Ising model on the sodalite net, with J₁, J₂, J₃, J₅ and J₆

The infinite sodalite net has sites (2,1,0), (1,2,0), (2,0,1), (0,2,1), (1,0,2), (0,1,2), repeated with periods (2,2,2), (2,−2,2) and (−2,2,2), with metric R² = x² + y² + z². Each site has a spin σ = ±1, and H = Σ J σᵢσⱼ, counting each pair once, with couplings labelled by symmetry class.

class | R² | example | pairs per site
1 | 2 | (2,1,0) to (1,2,0) | 2
2 | 4 | (2,−1,0) to (2,1,0) | 1
3 | 6 | (1,2,0) to (2,0,1) | 4
5 | 10 | (−2,1,0) to (1,2,0) | 4
6 | 12 | (1,2,0) to (−1,0,2) | 4

Bound the ground-state energy per site, E₀, for (J₁, J₂, J₃, J₅, J₆) = (−4, 2, 1, 2, 1), (−6, −1, 4, 1, 2), (5, 2, −1, −2, 1), (4, 1, 1, −1, 1) and (4, 1, −1, −1, −1).

With spatial averages C = ⟨σᵢσⱼ⟩, the energy per site is E = 2J₁C₁ + J₂C₂ + 4J₃C₃ + 4J₅C₅ + 4J₆C₆. An inequality that holds in every state of a small cluster can be averaged over all the cluster's symmetry images. That makes it a linear constraint on these moments in any configuration, periodic or not. Below, a, b, c, … are the values on a cluster's sites, in order, and brackets give the classes of their pairs. Each step adds a constraint that the last optimum violates, and minimizes E again. The steps were picked from a wider search, with the final certificate known.

For (−4, 2, 1, 2, 1), E = −8C₁ + 2C₂ + 4C₃ + 8C₅ + 4C₆. Term by term, E ≥ −26 at the moments (C₁, C₂, C₃, C₅, C₆) = (1, −1, −1, −1, −1).
On the triangle a (2,1,0), b (−1,2,0), c (1,0,2) [ac in class 3; ab in 5; bc in 6], ⟨(a+b+c)²⟩ = 3 + 2C₃ + 2C₅ + 2C₆ ≥ 1, as the sum is odd, so L₁ = 1 + C₃ + C₅ + C₆ ≥ 0. It was −2 at the last optimum; now linear programming gives E ≥ −18 at (1, −1, −1, −1, 1).
On the triangle a (2,−1,0), b (1,2,0), c (3,2,0) [bc in 2; ab, ac in 5], (a+b+c)² ≥ 1 gives L₂ = 1 + C₂ + 2C₅ ≥ 0. It was −2; now E ≥ −14 at (1, −1, −1, 0, 0).
On (2,−1,0), (2,1,0), (2,0,1) [ac, bc in 1; ab in 2], (a+b−c)² ≥ 1 gives L₃ = 1 − 2C₁ + C₂ ≥ 0. It was −2, but (1, 1, −1, −1, 1) still reaches −14.
On (2,−1,0), (2,1,0), (1,2,0) [bc in 1; ab in 2; ac in 5], (a−b+c)² ≥ 1 gives L₄ = 1 − C₁ − C₂ + C₅ ≥ 0. It was −2; now E ≥ −10 at (1/2, 0, −1, −1/2, 1/2).
On a (2,0,−1), b (2,1,0), c (1,2,0), d (3,2,0), e (2,0,1) [ab, bc, bd, be in 1; ae, cd in 2; ac, ad, ce, de in 3], ⟨(a−b+c+d+e)²⟩ = 5 − 8C₁ + 4C₂ + 8C₃ ≥ 1, so L₅ = 1 − 2C₁ + C₂ + 2C₃ ≥ 0. It was −2, but (1/2, 0, 0, −1/2, −1/2) still reaches −10.
On a (2,0,−1), b (2,1,0), c (3,2,0), d (0,2,1), e (1,0,2) [ab, bc in 1; ac, bd, be, de in 3; ae, cd in 5; ad, ce in 6], ⟨(a−b+c+d+e)²⟩ = 5 − 4C₁ + 4C₅ + 4C₆ ≥ 1, so L₆ = 1 − C₁ + C₅ + C₆ ≥ 0. It was −1/2; now E ≥ −58/7 at (2/7, 1/7, −2/7, −4/7, −1/7).
On a (2,−1,0), b (2,1,0), c (1,2,0), d (3,2,0), e (2,0,1) [ae, bc, bd, be in 1; ab, cd in 2; ce, de in 3; ac, ad in 5], ⟨(a−b+c+d+e)²⟩ = 5 − 4C₁ + 4C₃ + 4C₅ ≥ 1, so L₇ = 1 − C₁ + C₃ + C₅ ≥ 0. It was −1/7; now E ≥ −8 at (1/2, 0, 0, −1/2, 0).
The certificate is E + 8 = L₂ + L₅ + 4L₆ + 2L₇, in which no term is negative. From above, a search of periodic cells suggests σ = −1 only where x − y − z ≡ 1, 3 mod 8 (24-site cell). Per cell 12 of 48, 12 of 24, 48 of 96, 72 of 96 and 48 of 96 pairs are antiparallel, which matches the optimum, so E₀ = −8.
Relative to the ordering energy (a uniformly random configuration’s energy minus this one’s), 8, the gap went 225%, 125%, 75%, 75%, 25%, 25%, 3.6%, 0, and dropping one constraint reopens it to 25% (L₂), 8.3% (L₅), 25% (L₆) or 3.6% (L₇). For general couplings the multipliers are (J₂ + 2J₅ − J₁ − 4J₃ − 4J₆)/2 on L₂, −2J₁ − 4J₃ − 4J₆ on L₄, (J₂ − 3J₁ − 4J₃ − 2J₅ − 4J₆)/2 on L₅, 4J₆ on L₆ and 3J₁ − J₂ + 8J₃ + 2J₅ + 4J₆ on L₇. Varying J₃ alone, the proof holds for 3/4 ≤ J₃ ≤ 1.

For (−6, −1, 4, 1, 2), E = −12C₁ − C₂ + 16C₃ + 4C₅ + 8C₆. With L₁ to L₇, E ≥ −21 at (1/2, 1, −1/2, 1/2, −1).
On (2,1,0), (1,2,0), (2,0,1) [ab, ac in 1; bc in 3], (b+c−a)² ≥ 1 gives L₈ = 1 − 2C₁ + C₃ ≥ 0. It was −1/2, but (0, 1, −1, 1, −1) still reaches −21.
On (1,−2,0), (2,1,0), (2,0,1) [bc in 1; ac in 3; ab in 5], (a−b+c)² ≥ 1 gives L₉ = 1 − C₁ + C₃ − C₅ ≥ 0. It was −1; now E ≥ −17 at (1/3, 1, −1/3, 1/3, −1).
The certificate is E + 17 = 8L₁ + 4L₈ + 4L₉ + (1 − C₂). Take σ = −1 only at (0,2,1), (1,0,2), (3,0,2), (0,1,2), (0,3,2), (0,2,3), with periods (4,0,0), (0,4,0), (0,0,4) (12-site cell). Per cell 8 of 24, 0 of 12, 32 of 48, 16 of 48 and 48 of 48 pairs are antiparallel, which matches the optimum, so E₀ = −17.
Relative to the ordering energy, 17, the gap went 24%, 24%, 0, and dropping one constraint reopens it to 47% (L₁), 5.0% (L₈) or 24% (L₉). The simpler choice of σ = +1 only where y ≡ 1 mod 2 (6-site cell) has moments (−1/3, 1, −1/3, −1/3, 1), so the certificate's nonzero terms are L₁ = 4/3, L₈ = 4/3 and L₉ = 4/3, and it lies 8·(4/3) + 4·(4/3) + 4·(4/3) = 64/3 above the lower bound.

For (5, 2, −1, −2, 1), E = 10C₁ + 2C₂ − 4C₃ − 8C₅ + 4C₆. With L₁ to L₉, E ≥ −28 at (−1, −1, 1, 1, −1).
On the sites of L₁, (b+c−a)² ≥ 1 gives L₁₀ = 1 − C₃ − C₅ + C₆ ≥ 0. It was −2; now E ≥ −20 at (−1, −1, 1, 1, 1).
On the sites of L₃, (a+b+c)² ≥ 1 gives L₁₁ = 1 + 2C₁ + C₂ ≥ 0. It was −2; now E ≥ −16 at (−1, 1, 1, 1, 1).
On the sites of L₄, (b+c−a)² ≥ 1 gives L₁₂ = 1 + C₁ − C₂ − C₅ ≥ 0. It was −2; now E ≥ −12 at (−1/3, −1/3, 1, 1, 1).
On the sites of L₂, (b+c−a)² ≥ 1 gives L₁₃ = 1 + C₂ − 2C₅ ≥ 0. It was −4/3; now E ≥ −11 at (−1/2, 0, 1, 1/2, 1/2).
On a (2,0,−1), b (2,−1,0), c (1,2,0), d (3,2,0), e (0,2,1), f (1,0,2), add these lines, whose means follow the arrows:
  ab + ce → 2C₁
  −(ad + bf + ef) → −3C₃
  −(af + bc + bd + de) → −4C₅
  ae + df → 2C₆
Over 2⁶ states the least sum is −3, so L₁₄ = 3 + 2C₁ − 3C₃ − 4C₅ + 2C₆ ≥ 0. It was −2; now E ≥ −51/5 at (−1/2, 0, −3/5, 1/2, −9/10).
On the sites of L₈, (a+b+c)² ≥ 1 gives L₁₅ = 1 + 2C₁ + C₃ ≥ 0. It was −3/5; now E ≥ −28/3 at (−1/3, −1/3, −1/3, 1/3, −1).
On the sites of L₅, ⟨(a+b+c+d+e)²⟩ = 5 + 8C₁ + 4C₂ + 8C₃ ≥ 1, so L₁₆ = 1 + 2C₁ + C₂ + 2C₃ ≥ 0. It was −2/3; now E ≥ −9 at (−1/2, 0, 0, 1/2, 0).
The certificate is E + 9 = (3/2)L₁₁ + 2L₁₄ + L₁₅ + (1/2)L₁₆. Take σ = −1 only at (1,0,−2), (0,2,−1), (1,−2,0), (2,−1,0), (2,1,0), (3,2,0), (−2,0,1), (0,2,1), (0,−1,2), (3,0,2), (0,1,2), (2,0,3), with periods (4,4,0), (4,0,4), (0,4,4) (24-site cell). Per cell 36 of 48, 12 of 24, 48 of 96, 24 of 96 and 48 of 96 pairs are antiparallel, which matches the optimum, so E₀ = −9.
Relative to the ordering energy, 9, the gap went 211%, 122%, 78%, 33%, 22%, 13%, 3.7%, 0, and dropping one constraint reopens it to 33% (L₁₁), 22% (L₁₄), 4.2% (L₁₅) or 3.7% (L₁₆). For general couplings the multipliers are (J₁ + J₂ − 4J₃ − 2J₅ − 12J₆)/2 on L₁₁, −4J₅ − 8J₆ on L₁₂, 2J₆ on L₁₄, J₁ − J₂ + 6J₅ + 10J₆ on L₁₅ and (J₂ + 4J₃ − J₁ − 6J₅ − 4J₆)/2 on L₁₆. Varying J₃ alone, the proof holds for −5/4 ≤ J₃ ≤ −1/4. Below −5/4 the structure is beaten by σ = −1 only at (1,2,0), (3,2,0), (2,0,1), (0,1,2), (0,3,2), (2,0,3), with periods (4,0,0), (0,4,0), (0,0,4) (12-site cell), with moments (−1, 1, 1, −1, −1).

For (4, 1, 1, −1, 1), E = 8C₁ + C₂ + 4C₃ − 4C₅ + 4C₆. With L₁ to L₁₆, E ≥ −9 at (−1/3, 1/3, −1/3, 1/3, −1).
On (0,2,−1), (2,1,0), (2,0,1) [bc in 1; ab in 3; ac in 6], (a+b+c)² ≥ 1 gives L₁₇ = 1 + C₁ + C₃ + C₆ ≥ 0. It was −2/3; now E ≥ −59/8 at (−5/16, 1/8, −1/4, 9/16, −7/16).
On the sites of L₇, ⟨(b+c+d+e−a)²⟩ = 5 + 4C₁ + 4C₃ − 4C₅ ≥ 1, so L₁₈ = 1 + C₁ + C₃ − C₅ ≥ 0. It was −1/8; now E ≥ −51/7 at (−3/7, 1/7, −1/7, 3/7, −3/7).
On a (2,0,−1), b (2,1,0), c (1,2,0), d (3,2,0), e (2,0,1), f (0,2,1), g (1,0,2), add:
  2(bc + be + cf + eg) + ab + bd → 10C₁
  2(ac + ce + de) + bf + bg − 2(ad + fg) → 4C₃
  −2(ag + df) → −4C₅
  3(af + dg) → 6C₆
Over 2⁷ states the least sum is −8, so L₁₉ = 4 + 5C₁ + 2C₃ − 2C₅ + 3C₆ ≥ 0. It was −4/7; now E ≥ −20/3 at (−7/18, 0, −1/9, 1/2, −5/18).
The certificate is E + 20/3 = (1/2)L₁₃ + (1/2)L₁₆ + (1/3)L₁₈ + (4/3)L₁₉. Take σ = −1 only at (1,0,−2), (0,1,−2), (0,2,−1), (3,2,0), (2,0,1), (0,2,1), (−1,0,2), (3,0,2), (0,1,2), (0,3,2), (2,1,4), (0,2,5), with periods (0,4,0), (4,0,−4), (2,2,6) (24-site cell). Per cell 28 of 48, 12 of 24, 64 of 96, 24 of 96 and 72 of 96 pairs are antiparallel, and the moments are (−1/6, 0, −1/3, 1/2, −1/2), so E₀ = −20/3.
Relative to the ordering energy, 20/3, the gap went 35%, 11%, 9.3%, 0, and dropping one constraint reopens it to 5.0% (L₁₃), 5.0% (L₁₆), 1.3% (L₁₈) or 9.3% (L₁₉). The simpler choice of σ = −1 only where x − y + z ≡ 1 mod 4 (12-site cell) has moments (0, −1, 0, 0, −1), so the certificate's nonzero terms are L₁₈ = 1 and L₁₉ = 1, and it lies (1/3)·1 + (4/3)·1 = 5/3 above the lower bound.

For (4, 1, −1, −1, −1), E = 8C₁ + C₂ − 4C₃ − 4C₅ − 4C₆. With L₁ to L₁₉, E ≥ −67/5 at (−3/5, 1/5, 1, 1/5, 1).
On a (2,0,−1), b (2,−1,0), c (1,2,0), d (3,2,0), e (2,0,1) [ab, be in 1; ae, cd in 2; ac, ad, ce, de in 3; bc, bd in 5], ⟨(a+b−c−d+e)²⟩ = 5 + 4C₁ + 4C₂ − 8C₃ − 4C₅ ≥ 1, so L₂₀ = 1 + C₁ + C₂ − 2C₃ − C₅ ≥ 0. It was −8/5; now E ≥ −11 at (−1, 1, 1, −1, 1).
On a (2,0,−1), b (0,2,−1), c (2,−1,0), d (2,1,0), e (1,2,0), f (3,2,0), g (2,3,0), k (2,0,1), l (0,2,1), m (1,0,2), o (0,1,2), add:
  3(ad + be + eg) + 2(ac + df + dk) + ck + el + fg + km + lo + mo − 2de → 19C₁
  2ak − 2dg → 0, in class 2
  3bg + 2ko + af + lm − (dl + dm + fk) − 2(ek + eo) − 3(ae + bd) → −6C₃
  −(am + bf + cf + fl) − 2ag − 3gk − 4bo → −13C₅
  −2(al + bk + fm) − 3(co + go) → −12C₆
  2do − 2ab → 0, in a further class 4, with R² = 8
  2bc − (cl + gm) → 0, in a further class 7, with R² = 14
Over 2¹¹ states the least sum is −16, so L₂₁ = 16 + 19C₁ − 6C₃ − 13C₅ − 12C₆ ≥ 0. It was −8; now E ≥ −25/3 at (−1, 1, 1, −1, 1/3).
On a (1,0,−2), b (3,0,−2), c (2,0,−1), d (0,2,−1), e (4,2,−1), f (2,−1,0), g (2,1,0), k (1,2,0), l (3,2,0), m (2,3,0), o (2,0,1), p (0,2,1), r (4,2,1), s (1,0,2), t (3,0,2), add:
  6(cf + fo + km + lm) + 5(ac + bc + dk + el + kp + lr + os + ot) + 2(cg + gk + gl + go) → 72C₁
  4(ab + dp + er + fg + gm + st) − 4(co + kl) → 16C₂
  3(ad + be + ps + rt) − 2(af + bf + dm + em + fs + ft + mp + mr) − 5(ag + bg + ck + cl + dg + eg + gp + gr + gs + gt + ko + lo) → −64C₃
  −4(cm + fk + fl + mo) − 5(ao + bo + cs + ct + dl + ek + kr + lp) → −56C₅
  −3(al + bk + cp + cr + do + eo + kt + ls) → −24C₆
  3(ae + ap + bd + br + ds + et + pt + rs) − 3(am + bm + df + ef + fp + fr + ms + mt) → 0, in class 7
Over 2¹⁵ states the least sum is −64, so L₂₂ = 8 + 9C₁ + 2C₂ − 8C₃ − 7C₅ − 3C₆ ≥ 0. It was −1; now E ≥ −527/66 at (−41/44, 21/22, 19/22, −43/44, 16/33).
On a (2,−3,0), b (1,−2,0), c (3,−2,0), d (2,−1,0), e (2,1,0), f (1,2,0), g (3,2,0), k (2,3,0), l (2,0,1), m (0,−1,2), o (4,−1,2), p (−1,0,2), r (1,0,2), s (3,0,2), t (5,0,2), u (0,1,2), v (4,1,2), add:
  3(ab + ac + fk + gk + mp + ot + pu + tv) + 2(bd + cd + ef + eg + mr + os + ru + sv) + dl + el + lr + ls → 44C₁
  2(bc + fg + mu + ov) + ad + ek + pr + st − 4(de + rs) → 4C₂
  −2(bl + bm + cl + co + fl + fu + gl + gv + lm + lo + lu + lv) → −24C₃
  −(al + kl + lp + lt) − 2(be + ce + df + dg + ms + or + rv + su) → −20C₅
  −(bs + cr + du + dv + em + eo + fs + gr) − 2(am + ao + bp + ct + fp + gt + ku + kv) → −24C₆
Over 2¹⁷ states the least sum is −36, so L₂₃ = 9 + 11C₁ + C₂ − 6C₃ − 5C₅ − 6C₆ ≥ 0. It was −7/2; now E ≥ −71/11 at (−6/11, 1/11, 2/11, 2/11, 2/11).
The certificate is E + 71/11 = (10/33)L₁₁ + (4/33)L₂₀ + (1/11)L₂₁ + (2/33)L₂₂ + (5/11)L₂₃. Take σ = −1 only where x − z ≡ 1, 3, 6 mod 8 (12-site cell). Per cell 20 of 24, 4 of 12, 16 of 48, 24 of 48 and 24 of 48 pairs are antiparallel, and the moments are (−2/3, 1/3, 1/3, 0, 0), so −71/11 ≤ E₀ ≤ −19/3. The gap, (1/11)·(4/3) = 4/33, comes from L₂₁ = 4/3. The search did not close it.
Relative to the ordering energy, 19/3, the gap went 112%, 74%, 32%, 26%, 1.9%, and dropping one constraint widens it to 2.6% (L₁₁), 2.5% (L₂₀), 4.6% (L₂₁), 2.1% (L₂₂) or 26% (L₂₃). The simpler choice of σ = −1 only at (1,2,0), (2,0,1), (0,1,2), with periods (2,2,2), (2,−2,2), (−2,2,2) (6-site cell) has moments (0, −1, 0, 0, 1), so the certificate's nonzero terms are L₂₁ = 4, L₂₂ = 3 and L₂₃ = 2, and it lies (1/11)·4 + (2/33)·3 + (5/11)·2 = 16/11 above the lower bound.

The searches whose results were kept took 2 s.